Two atoms in a one-dimensional trap with a point barrier

Atoms A and B of masses 1 and 2 move on a continuous line, each in a harmonic trap with ħ = ω = 1, at whose centre sits a fixed point barrier C. Pairs repel by gδ(x − x′), with g(AB) = 1, g(AC) = 3 and g(BC) = 0.5. E is the second level of odd parity.

Bounds are rounded outwards (lower ones down, upper ones up). Gaps come from the printed numbers.

In mass-scaled coordinates this is a plane oscillator, where a pair of reduced mass μ makes a δ line of strength γ = g√μ: 1√(2/3) = 0.81650 for AB, 3√1 = 3.0000 for AC and 0.5√2 = 0.70711 for BC. Each ordering fills a wedge of angle φ, with cos²φ = (2/3) × 1/1² = 2/3 (35.264°) for BAC, cos²φ = (2/3) × 2/2² = 1/3 (54.736°) for ABC and φ = 90° for ACB. Free levels are 2, 2, 4, 4, 4, 4, 6, 6, …, and hard cores on all three pairs give 1 + 180°/54.736° in ABC, so 2 ≤ E ≤ 4.289.

In the free states with (1, 0) and (0, 1) quanta along and across AB, √π V = 0.81650 × [[1, 0], [0, 0]] + 3.0000 × [[2/3, 0.4714], [0.4714, 1/3]] + 0.70711 × [[1/3, −0.4714], [−0.4714, 2/3]] ≈ [[3.052, 1.081], [1.081, 1.471]], with eigenvalues 0.922 and 3.601, so first order estimates 2 + 3.601/√π = 4.032.

Weinstein weakens each line by letting it act on only n Hermite modes. With G their free resolvent, each negative eigenvalue of 1/γ + G(ε) is a level lifted above ε. Take ε = 2.96 and the mode x exp(−x²/2), which leaves 1.46 for the motion across. On one line G = Γ(−0.48)/2Γ(0.02) = −0.0359. Between lines whose directions differ by θ, √π G = Σⱼ C(2j, j) 4⁻ʲ cos²ʲ⁻¹θ (cos²θ − 2j sin²θ)/(2j + 2 − ε):
AB and AC, θ = 35.264°: √(2/3) × [−1/0.96 − (1/6)/3.04 − (5/27)/5.04 − (35/216)/7.04 + …], so the whole series gives G = −0.5505
AB and BC, θ = 54.736°: √(1/3) × [−1/0.96 − (1/2)/1.04 − (7/24)/3.04 − (55/432)/5.04 − (175/3456)/7.04 + …], so G = −0.5387
AC and BC, θ = 180° − 90.000°: G = 0 at a right angle.
On AB, AC and BC, 1/γ + G = [[1.2247 − 0.0359, −0.5505, −0.5387], [−0.5505, 0.3333 − 0.0359, 0], [−0.5387, 0, 1.4142 − 0.0359]], with eigenvalues −0.0091, 0.958 and 1.92. Of two free levels under 2.96, one can stay, so E ≥ 2.96. At 3.01, [[1.234, −0.528, −0.530], [−0.528, 0.342, 0], [−0.530, 0, 1.423]] lifts zero of two, too few.

Rayleigh–Ritz with polynomials in each wedge's polar coordinates gives upper bounds. Gaps are relative to the shift from 2, about 0.994.
n | trial functions | lower | upper | gap | time
1 | 6 | 2.96 | 3.27 | 31% | 0.12 s
2 | 18 | 2.9917 | 2.9980 | 0.63% | 0.14 s
4 | 60 | 2.99345 | 2.99367 | 0.022% | 0.18 s
8 | 126 | 2.993632 | 2.993662 | 0.0030% | 0.27 s
16 | 270 | 2.9936571 | 2.9936618 | 0.00047% | 0.58 s
32 | 432 | 2.99366095 | 2.99366172 | 7.7×10⁻⁵% | 1.6 s
So 2.99366095 ≤ E ≤ 2.99366172. Eight modes give 2.688 without AB (whose trial ⟨V⟩ is 0.239), 2.551 without AC (whose trial ⟨V⟩ is 0.198) and 2.950 without BC (whose trial ⟨V⟩ is 0.047).

The same methods enclose the other low levels of this symmetry.
level | free | bounds (lower at n = 8) | all cores hard
lowest | 2 | [2.386856, 2.386860] | 1 + 180°/90.000° ≈ 3.000 in ACB
third | 4 | [4.333753, 4.333762] | 3 + 180°/90.000° ≈ 5.000 in ACB
fourth | 4 | [4.432780, 4.432782] | 1 + 360°/90.000° ≈ 5.000 in ACB
fifth | 4 | [4.630855, 4.630867] | 1 + 180°/35.264° ≈ 6.104 in BAC
sixth | 4 | [4.943935, 4.944031] | 3 + 180°/54.736° ≈ 6.289 in ABC

Scaling all couplings:
g(AB), g(AC), g(BC) | lower at n = 16 | upper
0.1, 0.3, 0.05 | 2.1853011 | 2.1853012
0.5, 1.5, 0.25 | 2.6718657 | 2.6718674
2, 6, 1 | 3.3341543 | 3.3341626
10, 30, 5 | 4.0076519 | 4.0076583